Weighted Anderson clusters for the spin-1 Heisenberg chain with pendant triangles

Each cell n ∈ ℤ has spins aₙ, bₙ and cₙ of length 1 (ħ = 1), and

H = Σₙ [aₙ·aₙ₊₁ + aₙ·bₙ + aₙ·cₙ + bₙ·cₙ].

Bound the ground-state energy per cell, e, by sharing each coupling among its copies in a finite cluster, equally and then optimally.

Gaps come from the printed, rounded bounds.

If the translates of K add up to H, then e is at least K's lowest level. All bounds are verified and rounded outwards. On the consecutive sites a₁, b₁, c₁, a₂, b₂ (written a₁…b₂), equal shares give

K = a₁·a₂ + (1/2) (a₁·b₁ + a₂·b₂) + a₁·c₁ + b₁·c₁.

The lowest sectors of K begin at −4.531 for total spin 0 (6 multiplets), −4.668 for 1 (15), −3.709 for 2 (15) and −2.212 for 3 (10). So e ≥ −4.668.

The lowest multiplet has ⟨a₁·b₁⟩ = 0.75 and ⟨a₂·b₂⟩ = −1.33. To first order, moving part of a positive coupling to a copy with a higher mean raises the level. Optimizing and rounding gives

K = a₁·a₂ + a₁·b₁ + a₁·c₁ + b₁·c₁.

The lowest sectors of K begin at −4 for total spin 0, −4 for 1, −4 for 2 and −3 for 3. So e ≥ −4. These shares leave b₂ out altogether.

Matrix-product states of bond dimension χ give e ≤ −3.179 (χ = 2), −3.542 (χ = 4), −3.590 (χ = 8), −3.609 (χ = 16), −3.614 (χ = 32) and −3.615 (χ = 48). For 8 of the 13 clusters tried, picked by their results, the table has the lower bound with equal shares, that level's total spin, and the bound with optimized shares. A gap is the distance to −3.615 as a fraction of |e| ≈ 3.615.

cluster | spins | states | equal shares | total spin | gap | optimized | gap | time
a₁…a₂ | 4 | 81 | −4 | degenerate | 11% | −4 | 11% | 0.01 s
c₁…a₃ | 5 | 243 | −4 | degenerate | 11% | −4 | 11% | 0.01 s
a₁…c₂ | 6 | 729 | −4 | degenerate | 11% | −4 | 11% | 0.02 s
a₁…a₃ | 7 | 2187 | −3.823 | 0 | 5.8% | −3.731 | 3.2% | 0.08 s
b₁…b₃ | 7 | 2187 | −4.998 | 0 | 38% | −4.00001 | 11% | 0.08 s
c₁…c₃ | 7 | 2187 | −4.00001 | degenerate | 11% | −4.00001 | 11% | 0.02 s
c₁…a₄ | 8 | 6561 | −3.823 | 1 | 5.8% | −3.731 | 3.2% | 0.2 s
a₁…c₃ | 9 | 19683 | −3.805 | 0 | 5.3% | −3.730 | 3.2% | 1 s

So −3.730 ≤ e ≤ −3.615. The lower bound comes from the row a₁…c₃, whose shares are listed below. Optimized, a₁…a₃ already beats the −3.805 of nine spins with equal shares. The cluster b₁…b₃, which cuts a₁·a₂, a₁·b₁, a₁·c₁ on the left and a₃·a₄, a₃·c₃, b₃·c₃ on the right, leaves an optimized gap of 0.38501, which is 3.3 times the 0.116 of a₁…a₃, which cuts a₀·a₁ on the left and a₃·a₄, a₃·b₃, a₃·c₃ on the right. On a₁…a₃ optimizing gains 0.092. With the rest kept equal, reweighting aₙ·aₙ₊₁ alone recovers 49% of the unrounded gain; aₙ·bₙ alone, 29%; aₙ·cₙ alone, 29%; bₙ·cₙ alone, 24% (separate gains need not add up).

On a₁…c₃, the rounded shares below, listed from left to right, prove e ≥ −3.730. At the optimum, some state of the lowest level gives all copies of a term one mean. The means are uncertified.

term | copies' means at equal shares | new shares | common mean at the optimum | trial state
aₙ·aₙ₊₁ | −1.24, −1.24 | 0.5, 0.5 | −1.168 | −1.040
aₙ·bₙ | −0.83, −0.70, −0.83 | 0.08, 0.84, 0.08 | −0.781 | −0.788
aₙ·cₙ | −0.83, −0.70, −0.83 | 0.08, 0.84, 0.08 | −0.781 | −0.788
bₙ·cₙ | −1.00, −1.00, −1.00 | 0.08, 0.8, 0.12 | −1.000 | −1.000

With coupling J on bₙ·cₙ, the cluster a₁…b₂ has these rounded best shares. The upper bounds use χ ≤ 16.

J | equal-share bound | shares of aₙ·bₙ | e ≥ | e ≤
0.25 | −3.910 | 1, 0 | −3.75 | −3.462
0.5 | −3.998 | 1, 0 | −3.5 | −3.212
1.5 | −5.546 | 1, 0 | −5 | −4.387
2 | −6.488 | 1, 0 | −6 | −5.386